Sums of squares for a spin-½ chain with XIZ, ZIX and XX terms

Each site n ∈ ℤ has a spin ½, with Pauli matrices Xₙ, Yₙ, Zₙ, and

H = Σₙ [−XₙZₙ₊₂ − ZₙXₙ₊₂ + 0.5 XₙXₙ₊₁].

Bound the ground-state energy per site, e, by writing H as a constant plus squares.

Bounds are rounded outwards (lower ones down, upper ones up), but values after ≈ are rounded to the nearest. Gaps come from the printed numbers.

Term by term, e ≥ −2.5. Anticommuting terms do better, with a term shared among its translates where that helps: (−0.5X₁Z₃ − 0.5X₃Z₅)² = 0.5 and (−Z₁X₃ + 0.5X₁X₂)² = 1.25, so e ≥ −√0.5 − √1.25 ≥ −1.826.

A square A†A has a nonnegative mean, and a Pauli string's lies in [−1, 1]. Write ≃ for equality once summed over translates.
A = 3 − 2Z₁X₃ − 2Z₃X₅ has A†A = 17 − 12Z₁X₃ − 12Z₃X₅ ≃ 17 − 24Z₁X₃.
B = 4 + 2X₃X₄ − 3X₁Z₃ − X₃Z₅ has B†B = 30 + 16X₃X₄ − 4X₄Z₅ − 24X₁Z₃ − 8X₃Z₅ ≃ 30 + 16X₁X₂ − 4X₁Z₂ − 32X₁Z₃.
The summand of H is then ≃ (1/24) A†A + (1/32) B†B − 79/48 + (1/8) X₁Z₂, so e ≥ −79/48 − 1/8 = −85/48 ≈ −1.7708.

A better choice:
C = 12 + 2iY₁ − 2iY₃ + 5X₂X₃ + 2Z₂X₃ − 2X₁Z₃ − 6Z₁X₃ − 7Z₃X₅ has C†C = 270 − 60Z₁X₂ − 24Z₁Z₂ + 120X₂X₃ + 20X₂Z₃ + 48Z₂X₃ + 8Z₂Z₃ − 16X₁X₃ − 48X₁Z₃ + 16Y₁Y₃ − 144Z₁X₃ − 16Z₁Z₃ + 28X₃X₅ − 168Z₃X₅ + 28X₁X₅ ≃ 270 + 120X₁X₂ + 20X₁Z₂ − 12Z₁X₂ − 16Z₁Z₂ + 12X₁X₃ − 48X₁Z₃ + 16Y₁Y₃ − 312Z₁X₃ − 16Z₁Z₃ + 28X₁X₅.
D = 12 − iY₁ + 2iY₃ + Z₂Z₃ + X₃X₄ − 11X₁Z₃ + 2Y₁Y₃ − 9X₃Z₅ + 2Z₃X₅ has D†D = 361 − 22X₁Z₂ + 4Z₂X₃ + 24Z₂Z₃ + 24X₃X₄ − 4Z₃X₄ − 18X₄Z₅ − 44X₁X₃ − 264X₁Z₃ + 44Y₁Y₃ − 44Z₁X₃ − 22Z₁Z₃ + 8X₃X₅ − 216X₃Z₅ − 36Y₃Y₅ + 48Z₃X₅ + 36Z₃Z₅ + 4Z₂X₅ − 44X₁X₅ ≃ 361 + 24X₁X₂ − 40X₁Z₂ + 24Z₁Z₂ − 36X₁X₃ − 480X₁Z₃ + 8Y₁Y₃ + 4Z₁X₃ + 14Z₁Z₃ + 4Z₁X₄ − 44X₁X₅.
E = 4 + iY₁ − iY₃ + 2X₂X₃ + Z₂X₃ + X₃X₄ − 2Y₁Y₃ − 2Z₃X₅ has E†E = 32 + 16X₂X₃ + 4X₂Z₃ + 8Z₂X₃ + 2Z₂Z₃ + 8X₃X₄ + 2Z₃X₄ − 18Y₁Y₃ + 4X₂X₄ + 2Z₂X₄ + 4X₃X₅ − 16Z₃X₅ ≃ 32 + 24X₁X₂ + 4X₁Z₂ + 10Z₁X₂ + 2Z₁Z₂ + 8X₁X₃ − 18Y₁Y₃ − 14Z₁X₃.
The summand of H is then ≃ 0.00307 C†C + 0.00178 D†D + 0.0035 E†E − 1.58348 + 0.00488 X₁X₂ − 0.0042 X₁Z₂ + 0.00184 Z₁X₂ − 0.0006 Z₁Z₂ − 0.00076 X₁X₃ + 0.00176 X₁Z₃ − 0.00036 Y₁Y₃ − 0.00028 Z₁X₃ + 0.0242 Z₁Z₃ − 0.00712 Z₁X₄ − 0.00764 X₁X₅, so e ≥ −1.63712, after subtracting the sizes of the leftover strings.

Matrix-product states of bond dimension χ give e ≤ −1.360 (χ = 2), −1.442 (χ = 4) and −1.444 (χ = 8 to 32). From its unrounded means, the best has ⟨C†C⟩ = 18.6, ⟨D†D⟩ = 37 and ⟨E†E⟩ = 3.9. With their weights these contribute 0.057 + 0.066 + 0.014 = 0.137 to its excess of about 0.193 over −1.63712, and the leftover strings the rest. The best product state found has −1.281, which puts the correlation energy at about 0.163. Gaps to −1.444 below are fractions of that.

A semidefinite program finds the best squares built from all strings, of limited length, in a window of sites, with leftover terms of H bounded by their size:

most factors | most sites spanned | window | strings | e ≥ | gap | time
1 | 1 | 4 | 13 | −2.272 | 508% | 0.01 s
1 | 1 | 12 | 37 | −2.272 | 508% | 0.02 s
2 | 2 | 4 | 40 | −2.032 | 361% | 0.02 s
2 | 2 | 10 | 112 | −2.022 | 355% | 0.1 s
2 | 3 | 6 | 100 | −1.538 | 58% | 0.09 s
3 | 3 | 4 | 112 | −2.032 | 361% | 0.05 s
3 | 3 | 6 | 208 | −1.522 | 48% | 0.5 s
2 | 3 | 10 | 184 | −1.499 | 34% | 0.8 s
3 | 3 | 8 | 304 | −1.504 | 37% | 3 s
3 | 4 | 6 | 397 | −1.504 | 37% | 3 s

So −1.499 ≤ e ≤ −1.444. The lower bound comes from the row (2, 3, 10), by a separate certificate that is not printed.

uncertified mean | best row's optimum | trial state
XₙZₙ₊₂ | 0.645 | 0.604
ZₙXₙ₊₂ | 0.645 | 0.604
XₙXₙ₊₁ | −0.419 | −0.471
XₙZₙ₊₁ | −0.319 | −0.372
ZₙXₙ₊₁ | −0.319 | −0.372
ZₙZₙ₊₁ | −0.301 | −0.329
XₙXₙ₊₂ | 0.262 | 0.360
YₙYₙ₊₂ | 0.369 | 0.297
ZₙZₙ₊₂ | 0.103 | 0.174